Stretching zero-point energy of 1-chloropropyne

Consider the 6 bonds of 1-chloropropyne (SMILES CC#CCl), leaving out all other motion: 1 is C–Cl (1.653 Å, a = 1.79 Å⁻¹); 2 is C–C (1.212 Å, a = 1.89 Å⁻¹); 3 is C–C (1.459 Å, a = 1.78 Å⁻¹); 4, 5 and 6 are C–H (1.103 Å, a = 1.95 Å⁻¹). With Δrᵢ a bond's extension and aᵢ its Morse parameter, let xᵢ = aᵢΔrᵢ ∈ ℝ, pᵢ = −i∂/∂xᵢ and yᵢ = 1 − exp(−xᵢ). Wilson's kinetic matrix and B3LYP/def2-SVP force constants, rounded and without couplings under 0.4%, give symmetric matrices g and f. In cm⁻¹, H = p·gp + y·fy, with

p·gp = 6.05p₁² + 10p₂² + 8.9p₃² + 68.9(p₄² + p₅² + p₆²) − 9.5(p₁p₂ + p₂p₃) − 3.5(p₃p₄ + p₃p₅ + p₃p₆) − 3.2(p₄p₅ + p₄p₆ + p₅p₆),
y·fy = 41300y₁² + 120000y₂² + 44400y₃² + 34700(y₄² + y₅² + y₆²) + 4300y₁y₂ + 420(y₁y₃ + y₄y₅ + y₄y₆ + y₅y₆) + 1800y₂y₃ + 1900(y₃y₄ + y₃y₅ + y₃y₆).

Bound its lowest eigenvalue E. All claims are about this model, not about experiment.

Bounds, including any figure marked "at least", are rounded outwards (lower ones down, upper ones up); within lower bounds, ε and d·η/2 are rounded up. The percentages below come from the printed numbers.

Uncoupled, each bond would be a Morse oscillator with energy √(gᵢᵢfᵢᵢ) − gᵢᵢ/4, in all 498.352 + 1092.945 + 626.393 + 3·1529.006 = 6804.708. Since |2gᵢⱼpᵢpⱼ| ≤ ε(gᵢᵢpᵢ² + gⱼⱼpⱼ²) for ε = |gᵢⱼ|/√(gᵢᵢgⱼⱼ), and likewise for f, paying for the cross terms leaves the shares (0.389, −0.115, 0.283, 0.881, 0.881, 0.881) of the gᵢᵢ and (0.964, 0.956, 0.907, 0.961, 0.961, 0.961) of the fᵢᵢ. With a share that is negative, this way of separating the bonds gives no useful bound.

Completing a square with any vector field F(x) gives p·gp ≥ div F − F·g⁻¹F. Take F = N(y − η) for a matrix N with diagonal d, so that div F = Σdᵢ(1 − yᵢ), and put η = f⁻¹d/2. What remains is a quadratic form, and

E ≥ tr N − d·η/2 whenever f − Nᵀg⁻¹N ⪰ 0.

For N = diag(191.5, 452.5, 275.2, 1467.5, 1467.5, 1467.5) that matrix has the pivots 29100, 55500, 20900, 2630, 1970, 1.74, and E ≥ 5321.7 − 46.76. The choice N = √(gf) makes the matrix vanish. Its trace is half the sum of the harmonic frequencies 612.0, 1152.6, 2352.9, 3035.6, 3118.7, 3118.7, which before their rounding is at least 6695.21. It has d = (434.69, 1044.66, 580.01, 1545.28, 1545.28, 1545.28) and η = (0.00502, 0.00423, 0.00502, 0.0219, 0.0219, 0.0219), whose unrounded values give d·η/2 ≤ 55.44.

From above, take the product of exp(−bᵢ(1 − mᵢ)xᵢ + bᵢyᵢ), with b = (82.62, 109.5, 70.63, 22.44, 22.44, 22.44) and means ⟨y⟩ = m = (0.00579, 0.00442, 0.00556, 0.0219, 0.0219, 0.0219). Its energy is 3374.50 (kinetic) + 3375.30 (variances) + 56.50 (m·fm). Ritz's method multiplies it by polynomials in y. Each distance below is to the best opposite bound, 6639.77 or 6640.30, relative to the anharmonic correction 55.44.

method | bound | distance | time
N diagonal | ≥ 5274.94 | 2460% | 20 ms
N on bonds that meet (22 entries) | ≥ 6562.3 | 141% | 40 ms
N full (36 entries) | ≥ 6639.77 | 0.96% | 20 ms
degree 0 (1 function) | ≤ 6806.3 | 300% | 40 ms
degree 2 (28 functions) | ≤ 6664.2 | 44% | 50 ms
degree 4 (210 functions) | ≤ 6644.4 | 8.4% | 80 ms
degree 6 (924 functions) | ≤ 6641.0 | 2.2% | 90 ms
degree 8 (3003 functions) | ≤ 6640.30 | 0.96% | 200 ms

So 6639.77 ≤ E ≤ 6640.30 for 1-chloropropyne, and the uncoupled value is too high by at least 160.

Forcing some entries of N to zero, and maximizing its trace again, shows what the 5 kinds of pair with the largest |NᵢⱼNⱼᵢ| are worth; the loss is the fall in the lower bound. Couplings are relative to the geometric mean of the diagonal, and the correlation of the y's is the Ritz state's.

pairs | bonds | in g | in f | correlation | loss
(1,2) | C–Cl, C–C | −0.611 | 0.031 | −0.351 | 480
(2,3) | C–C, C–C | −0.503 | 0.012 | −0.283 | 430
(1,3) | C–Cl, C–C | 0 | 0.005 | −0.096 | 74
(4,5) (4,6) (5,6) | C–H, C–H | −0.023 | 0.006 | −0.014 | 80
(3,4) (3,5) (3,6) | C–C, C–H | −0.071 | 0.024 | −0.045 | 48

For other masses, recalculate the full N, and the Ritz value at degree 8 with b and m adapted to the new g. A deuteron on bond 4 makes g₄₄ = 37.12 and 6234.65 ≤ E ≤ 6235.19.

Gaps and ratios use the printed bounds unless stated. Intermediate decimals and uncertified values are each rounded from full precision. The final lower bound is that of the full N, kept to eight decimals.